A particle in a convex pentagon

The vertices are A(0, 0), B(3, 0), C(6, 2), D(7, 3) and E(2, 5). Bound the lowest eigenvalue λ of the continuum −∇² with hard walls.

Bounds are rounded outwards (lower ones down, upper ones up), and mean energies are rounded up. Gaps and errors come from the printed bounds.

Each side has a linear function d that vanishes on it, and a point's distance from it is d/|∇d|.

side | function | length | value at (3, 2) | length/distance
AB | d₁ = y | 3 | 2 | 3/2
BC | d₂ = 3y + 6 − 2x | √13 | 6 | 13/6
CD | d₃ = y + 4 − x | √2 | 3 | 2/3
DE | d₄ = 29 − 2x − 5y | √29 | 13 | 29/13
EA | d₅ = 5x − 2y | √29 | 11 | 29/11

The area is S = 19.5, the perimeter P = 18.7901, and the last column adds up to Q = 9.2005. As 29d₂ + 11d₄ + 16d₅ = 493, the inradius is R ≤ 493/(29√13 + 11√29 + 16√29) ≤ 1.973. With j = 2.4048255… the first zero of J₀, the classical inequalities for convex regions give:

name | inequality | bound
Hersch | λ ≥ (π/2R)² | 0.6338
Makai | λ ≥ (πP/4S)² | 0.5727
Faber–Krahn | λ ≥ πj²/S | 0.9317
Pólya–Szegő | λ ≤ j²Q/2S | 1.365
Pólya | λ ≤ (πP/2S)² | 2.292

Next, |∇ψ|² = (2/5)(∂xψ − ∂yψ)² + (1/3)(∂xψ)² + (1/15)(2∂xψ + 3∂yψ)². The longest chords in these directions are (17/5)×(1, −1) (between E and (27/5, 8/5)), (29/5)×(1, 0) (between D and (6/5, 3)) and (29/19)×(2, 3) (between A and (58/19, 87/19)). On a chord t×v, the squared derivative along v costs at least π²/t², so λ ≥ π²(10/289 + 25/2523 + 361/12615) ≥ 0.7217.

Barta's bound is the infimum of −∇²φ/φ for a positive φ. With φ = d₁^0.6 d₂^0.4 d₃^0.6 d₄ d₅ that ratio is

0.24/d₁² + 3.12/d₂² + 0.48/d₃² − 1.44/(d₁d₂) − 0.72/(d₁d₃) + 6/(d₁d₄) + 2.4/(d₁d₅) − 2.4/(d₂d₃) + 8.8/(d₂d₄) + 12.8/(d₂d₅) + 3.6/(d₃d₄) + 8.4/(d₃d₅).

Exact Bernstein coefficients on 19 triangles show it to be at least 0.812. At (3.2, 2.2), where d = (2.2, 6.2, 3, 11.6, 11.6), it is 0.8147. This bound is below Faber–Krahn's.

Crouzeix–Raviart elements prove λ₂ ≥ 2.33, so Temple's bound is mean − variance/(2.33 − mean). The trial states are d₁d₂d₃d₄d₅ times a polynomial. The mean energy and variance below belong to the polynomial that is best for Temple, and Rayleigh's upper bound has its own.

degree | terms | mean | variance | Temple | Rayleigh | gap/Rayleigh | time
0 | 1 | 1.512 | 1.75 | no bound | 1.512 | – | 5 ms
1 | 3 | 1.278 | 0.855 | 0.465 | 1.265 | 63% | 6 ms
2 | 6 | 1.2924 | 0.452 | 0.856 | 1.174 | 27% | 7 ms
4 | 15 | 1.272 | 0.390 | 0.903 | 1.129 | 20% | 10 ms
6 | 28 | 1.2272 | 0.3102 | 0.945 | 1.119 | 16% | 20 ms
8 | 45 | 1.1853 | 0.2204 | 0.992 | 1.1158 | 11% | 40 ms

Lehmann–Goerisch with 601 quintic finite-element functions gives 1.114122 ≤ λ ≤ 1.114123. Measured from the latter, Temple's error at degree 8 is about 73 times Rayleigh's. At C, with 168.7°, ψ grows as r^1.07, but these polynomials as r².